An electron in a layer with a magnetic field: Temple and Lehmann bounds

In effective atomic units, H = −½ d²/dz² + 18z² acts in the 1D continuum region 0 < z < 1, with ψ = 0 on both walls. A magnetic field B = 6 lies in the plane of the walls, and the momentum along them centres its parabola at z = 0. Enclose E, the lowest level.

Bounds, including intermediate ones, are rounded outwards (lower ones down, upper ones up). Gaps and percentages come from the printed numbers.

If E < ρ ≤ E₂, the second level, then (H − E)(H − ρ) ≥ 0. That gives Temple's E ≥ ⟨H⟩ − variance/(ρ − ⟨H⟩) whenever ⟨H⟩ < ρ. Since 18z² ≥ 0, and the second level without it is at least 19.73, E₂ ≥ 19.73. Rounding down, take ρ = 19.

Put z = x and write ψ = f(x). On 0 < x < 1,
  Hf = [−f″ + 36x² f]/2.
The measure is dx, and f needs f(0) = 0 and f(1) = 0. The first three basis functions are
  f₁ = x − x²,  Hf₁ = 1 + 18x³ − 18x⁴
  f₂ = x² − x³,  Hf₂ = −1 + 3x + 18x⁴ − 18x⁵
  f₃ = x³ − x⁴,  Hf₃ = −3x + 6x² + 18x⁵ − 18x⁶
i, j | ⟨fᵢ, fⱼ⟩ | ⟨fᵢ, Hfⱼ⟩ | ⟨Hfᵢ, Hfⱼ⟩
1, 1 | 1/30 | 71/210 | 143/35
1, 2 | 1/60 | 4/21 | 29/10
2, 2 | 1/105 | 29/210 | 233/77
1, 3 | 1/105 | 17/140 | 259/110
2, 3 | 1/168 | 1/10 | 4111/1540
3, 3 | 1/252 | 61/770 | 26517/10010

Alone, f₁ has ⟨H⟩ = 71/7 ≈ 10.143 and variance 19.694. Subtracting 19.694/8.857 ≈ 2.224 gives E ≥ 7.91.
The 2×2 secular equation 7ε² − 260ε + 1836 = 0 has roots 9.4824 and 27.661 (rounded up), so E ≤ 9.4824. Lehmann's vector, which maximizes the Temple bound, is near
  f = 2f₁ − f₂ = 2x − 3x² + x³,
  Hf = 3 − 3x + 36x³ − 54x⁴ + 18x⁵,
with ⟨H⟩ = 153/16 ≈ 9.563 and variance 10.52. Subtracting 10.52/9.437 ≈ 1.115 gives E ≥ 8.44.
The 3×3 secular equation 11ε³ − 1039ε² + 26064ε − 162540 = 0 has roots 9.4221, 27.046 and 57.988 (rounded up), so E ≤ 9.4221. Lehmann's vector is near
  f = 2f₁ + f₂ − 2f₃ = 2x − x² − 3x³ + 2x⁴,
  Hf = 1 + 9x − 12x² + 36x³ − 18x⁴ − 54x⁵ + 36x⁶,
with ⟨H⟩ = 8301/869 ≈ 9.552 and variance 4.853. Subtracting 4.853/9.448 ≈ 0.514 gives E ≥ 9.038.

More polynomials close the gap, which is given relative to Δ = E₂ − E ≈ 16.3:
functions | Ritz upper | Temple with Ritz's vector | Lehmann lower | gap/Δ | seconds
1 | 10.2 | 7.9 | 7.9 | 0.14 | 0.001
2 | 9.5 | 8.1 | 8.4 | 0.067 | 0.002
3 | 9.43 | 8.63 | 9.05 | 0.023 | 0.003
4 | 9.3718 | 9.3543 | 9.3636 | 5.0e-4 | 0.004
6 | 9.37142 | 9.37077 | 9.37114 | 1.7e-5 | 0.006
8 | 9.3714068 | 9.3714010 | 9.3714046 | 1.3e-7 | 0.01
11 | 9.371406683412 | 9.371406683223 | 9.371406683358 | 3.3e-12 | 0.02

The lower bound that each floor gives, with three functions (the last is min Hψ/ψ for a polynomial with one node):
floor | ρ | Lehmann
potential's minimum | 19.73 | 9.100
local energy | 25.6 | 9.333
At ρ = 19, raising the lower bound from 9.05 to 9.371406683358 closes 85% of the 3-function gap.

The lowest level of H + gz is concave in g, with slope ⟨z⟩. Local-energy bounds put it above 9.414422 at g = 0.1, above 9.328354 at g = −0.1 and below 9.371407 at g = 0. The two chords give 0.43015 ≤ ⟨z⟩ ≤ 0.43053.